A Delsarte–Yudin test of the roots of A₅ as a ground state of 1/r⁶ on S⁴

N = 30 classical particles lie on the unit sphere in ℝ⁵, and r is the chord between two. The energy E sums 1/r⁶ over all 435 pairs, and E₀ is its minimum. The candidate is the roots of A₅, normalized.

Bounds are rounded outwards (lower ones down, upper ones up). Unlike other decimals, differences from a bound (also as percentages) use its printed value, and shares of the slack are rounded so that they add up.

The Coxeter number is 6, so there are 5 × 6 roots. Each has its negative, 2 × 6 − 4 = 8 roots at 60°, as many at 120°, and the rest at 90°.

With t = x·y = 1 − r²/2, a pair has f(t) = 1/(2 − 2t)³. The zonal polynomials of S⁴ are P₁ = t, P₂ = (5t² − 1)/4, P₃ = (7t³ − 3t)/4, P₄ = (21t⁴ − 14t² + 1)/8, P₅ = (33t⁵ − 30t³ + 5t)/8, … Decimals are calculated from unrounded values, and then rounded.
t | partners n | f | P₂ | P₃ | P₄ | P₅
−1 | 1 | 1/64 | 1 | −1 | 1 | −1
−1/2 | 8 | 1/27 | 1/16 | 5/32 | −19/128 | 7/256
0 | 12 | 1/8 | −1/4 | 0 | 1/8 | 0
1/2 | 8 | 1 | 1/16 | −5/32 | −19/128 | −7/256
So E/N = ½ Σ n f = 16955/3456. The candidate's structure factors S_k = 1 + Σ n P_k are S₁ = 0, S₂ = 0, S₃ = 0, S₄ = 9/8, S₅ = 0, so it's a 3-design. Any configuration's S_k are sums of squares, and for h = Σ c_k P_k,
2E/N = 30c₀ − h(1) + Σ n (f − h) + Σ_(k≥1) c_k S_k.
A bound needs h ≤ f and c₁, c₂, … ≥ 0.

Interpolating f at its own −1, −1/2, −1/2, 0, 0, 1/2, 1/2 gives Newton coefficients 1/64, 37/864, 1/16, 61/432, 107/432, 247/216, 145/36, and h = 1223/1728 + (10541/4536) P₁ + (17597/4752) P₂ + (8420/2079) P₃ + (365/117) P₄ + (1552/891) P₅ + (2320/3861) P₆. It proves E₀/N ≥ 2.492, and misses the candidate by (c₄S₄ + c₆S₆)/2 ≈ 2.41.

In an ideal 4-design, the 29 partners would have Σt = −1, Σt² = 5, Σt³ = −1, Σt⁴ = 11/7. Radau quadrature puts them at −1 and the roots of 7t² − 1, that is at −1, −0.378, 0.378, with weights 1, 14, 14. Let h touch f nearby. The divided differences of f at −1, −1/3, −1/3, 1/3, 1/3 are
order 0: 1/64, 27/512, 27/512, 27/64, 27/64
order 1: 57/1024, 243/2048, 567/1024, 243/128
order 2: 387/4096, 2673/4096, 4131/2048
order 3: 3429/8192, 16767/8192
order 4: 20007/16384
Newton's products expand as
t + 1 = 1 + P₁
(t + 1)(t + 1/3) = 8/15 + (4/3) P₁ + (4/5) P₂
(t + 1)(t + 1/3)² = 4/9 + (76/63) P₁ + (4/3) P₂ + (4/7) P₃
(t + 1)(t + 1/3)²(t − 1/3) = 88/945 + (80/189) P₁ + (32/45) P₂ + (16/21) P₃ + (8/21) P₄
So h = 59/140 + (17253/14336) P₁ + (15381/10240) P₂ + (16767/14336) P₃ + (6669/14336) P₄. The slack f − h = (81/16384)(t + 1)(t + 1/3)²(t − 1/3)²(343 − 574t + 247t²)/(1 − t)³ is nonnegative on [−1, 1). Hence E₀/N ≥ (30c₀ − h(1))/2 = (30 × 59/140 − 1219/256)/2, and
3.940 ≤ E₀/N ≤ 4.906.

These bounds differ by 0.966, which is 20% of the upper bound. Of the slack, 4.1% comes from t = −1/2, 13.0% from t = 0, 55.8% from t = 1/2 and 27.1% from S₄. The candidate is not a ground state: numerical descent reaches a verified E/N ≤ 4.088, which is below the candidate's E/N by 0.818, or 85% of the gap. So 3.940 ≤ E₀/N ≤ 4.088.

Lower degrees give 1.6 (degree 1, contacts at −0.034), 2.4 (degree 2, contacts at −1, 0.143) and 3.6 (degree 3, contacts at −0.5, 0.333).